Casimir bounds for a Heisenberg magnet on a graph of twelve sites and twelve bonds

Site i has spin sᵢ and spin vector Sᵢ (ħ = 1). Enclose the lowest eigenvalue E₀ of
  (a) H = S₁·S₂ + 2S₂·S₃ + S₃·S₄ + 5S₃·S₅ + S₅·S₆ + S₅·S₇ + 5S₆·S₈ + 2S₇·S₉ + 5S₈·S₁₀ + 2S₈·S₁₁ + 2S₉·S₁₀ + 2S₁₁·S₁₂, with spin 5/2 on sites 1, 2, 3, 4, 5, 7, 9, 10 and 11; 1/2 on sites 6, 8 and 12
  (b) H = S₁·S₂ + 2S₂·S₃ + S₃·S₄ + S₃·S₅ + S₅·S₆ + S₅·S₇ + 2S₆·S₈ + S₇·S₉ + 2S₈·S₁₀ + 2S₈·S₁₁ + 2S₉·S₁₀ + 2S₁₁·S₁₂, with all spins 1
  (c) H = S₁·S₂ + 2S₂·S₃ + 4S₃·S₄ + S₃·S₅ + 4S₅·S₆ + 4S₅·S₇ + S₆·S₈ + S₇·S₉ + S₈·S₁₀ + 2S₈·S₁₁ + 2S₉·S₁₀ + 2S₁₁·S₁₂, with all spins 1/2

Bounds are rounded outwards (lower ones down, upper ones up). Percentages come from the rounded numbers as printed.

(a) Giving each term its own lowest eigenvalue, E₀ ≥ −575/4. Larger blocks can do better, and the addition of angular momenta solves some of them.

If the spins of two groups of sites add up to p ≥ q, the scalar product of their spin vectors is at least −q(p + 1). Allowing stars (a site with some of its neighbours), write H as the sum of the left sides in
  3S₃·S₅ ≥ −3·(5/2)·(7/2) = −105/4
  2S₁₁·S₁₂ ≥ −2·(1/2)·(7/2) = −7/2
  S₂·(S₁ + S₃) ≥ −(5/2)·6 = −15
  S₃·(S₂ + S₄ + S₅) ≥ −(5/2)·(17/2) = −85/4
  S₅·(S₃ + S₆ + S₇) ≥ −(5/2)·(13/2) = −65/4
  3S₈·(S₆ + S₁₀) ≥ −3·(1/2)·4 = −6
  2S₈·(S₆ + S₁₀ + S₁₁) ≥ −2·(1/2)·(13/2) = −13/2
  2S₉·(S₇ + S₁₀) ≥ −2·(5/2)·6 = −30
The shared terms add up: 3 + 1 + 1 = 5 for S₃·S₅; 1 + 1 = 2 for S₂·S₃; 3 + 2 = 5 for S₆·S₈, S₈·S₁₀. So E₀ ≥ −499/4 = −124.75.

For an upper bound, take the state with
  S₂ + S₄ + S₅ (spin 15/2) and S₁ + S₃ (spin 5) coupled to spin 5/2 up, with scalar product −85/2 and ⟨S₁ᶻ⟩ = ⟨S₃ᶻ⟩ = −25/14, ⟨S₂ᶻ⟩ = ⟨S₄ᶻ⟩ = ⟨S₅ᶻ⟩ = 85/42
  S₉ and S₆ + S₇ + S₁₀ (spin 11/2) coupled to spin 3 down, with scalar product −65/4 and ⟨S₆ᶻ⟩ = −39/88, ⟨S₇ᶻ⟩ = ⟨S₁₀ᶻ⟩ = −195/88, ⟨S₉ᶻ⟩ = 15/8
  S₁₁ᶻ = −5/2, S₁₂ᶻ = S₈ᶻ = 1/2
In a group of sites at its largest spin p, Sᵢ acts as sᵢ/p times the group's spin, and an inner bond gives sᵢsⱼ. The moments follow from a rule: if spins p and q are coupled to total spin S with Sᶻ = S, the first has the mean z component [S(S+1) + p(p+1) − q(q+1)]/(2S + 2). A bond between separate factors of the state gives ⟨Sᵢᶻ⟩⟨Sⱼᶻ⟩. This gives ⟨H⟩ = −85/12 + 2·(−85/12) − 85/12 + 5·(−85/12) + (85/42)·(−39/88) + (85/42)·(−195/88) + 5·(−39/88)·(1/2) + 2·(−325/44) + 5·(1/2)·(−195/88) + 2·(1/2)·(−5/2) + 2·(−325/44) + 2·(−5/2)·(1/2) = −8495/77 ≤ −110.3246.

Hence −124.75 ≤ E₀ ≤ −110.3246, a gap of 13% of the trial energy's depth below the spectrum's mean (at 0).

(b) Term by term, E₀ ≥ −36.

Allowing stars, write H as the sum of the left sides in
  S₉·S₁₀ ≥ −1·2 = −2
  2S₁₁·S₁₂ ≥ −2·1·2 = −4
  S₂·(S₁ + S₃) ≥ −1·3 = −3
  S₃·(S₂ + S₄ + S₅) ≥ −1·4 = −4
  S₅·(S₆ + S₇) ≥ −3
  2S₈·(S₆ + S₁₀ + S₁₁) ≥ −2·1·4 = −8
  S₉·(S₇ + S₁₀) ≥ −3
Here 1 + 1 = 2 for S₉·S₁₀, S₂·S₃. So E₀ ≥ −27.

For an upper bound, take the state with
  S₂ + S₄ (spin 2) and S₁ + S₃ (spin 2) coupled to spin 0, with scalar product −6
  S₆ + S₇ + S₁₀ (spin 3) and S₅ + S₈ + S₉ (spin 3) coupled to spin 0, with scalar product −12
  the singlet S₁₁·S₁₂ = −2
This gives ⟨H⟩ = −3/2 + 2·(−3/2) − 3/2 − 4/3 − 4/3 + 2·(−4/3) − 4/3 + 2·(−4/3) + 2·(−4/3) + 2·(−2) = −22.

Hence −27 ≤ E₀ ≤ −22, a gap of 23% of the trial energy's depth below the spectrum's mean (at 0).

(c) Term by term, E₀ ≥ −75/4.

Allowing stars, write H as the sum of the left sides in
  S₁·S₂ ≥ −(1/2)·(3/2) = −3/4
  2S₃·S₄ ≥ −2·(1/2)·(3/2) = −3/2
  S₉·S₁₀ ≥ −3/4
  S₁₁·S₁₂ ≥ −3/4
  S₃·(S₂ + S₄) ≥ −(1/2)·2 = −1
  S₃·(S₂ + S₄ + S₅) ≥ −(1/2)·(5/2) = −5/4
  4S₅·(S₆ + S₇) ≥ −4·(1/2)·2 = −4
  S₈·(S₆ + S₁₀ + S₁₁) ≥ −5/4
  S₉·(S₇ + S₁₀) ≥ −1
  S₁₁·(S₈ + S₁₂) ≥ −1
Here 2 + 1 + 1 = 4 for S₃·S₄; 1 + 1 = 2 for S₉·S₁₀, S₁₁·S₁₂, S₂·S₃, S₈·S₁₁. So E₀ ≥ −53/4 = −13.25.

For an upper bound, take the state with
  S₁₁ and S₈ + S₁₂ (spin 1) coupled to spin 1/2 up, with scalar product −1 and ⟨S₈ᶻ⟩ = ⟨S₁₂ᶻ⟩ = 1/3, ⟨S₁₁ᶻ⟩ = −1/6
  S₆ + S₇ (spin 1) and S₅ coupled to spin 1/2 down, with scalar product −1 and ⟨S₅ᶻ⟩ = 1/6, ⟨S₆ᶻ⟩ = ⟨S₇ᶻ⟩ = −1/3
  the singlets S₁·S₂ = S₃·S₄ = S₉·S₁₀ = −3/4
This gives ⟨H⟩ = −3/4 + 4·(−3/4) + 4·(−1/2) + 4·(−1/2) + (−1/3)·(1/3) + 2·(−1/2) + 2·(−3/4) + 2·(−1/2) = −409/36 ≤ −11.3611.

Hence −13.25 ≤ E₀ ≤ −11.3611, a gap of 17% of the trial energy's depth below the spectrum's mean (at 0). Numerically (uncertified) E₀ ≈ −12.0822, so the lower bound has 62% of the slack.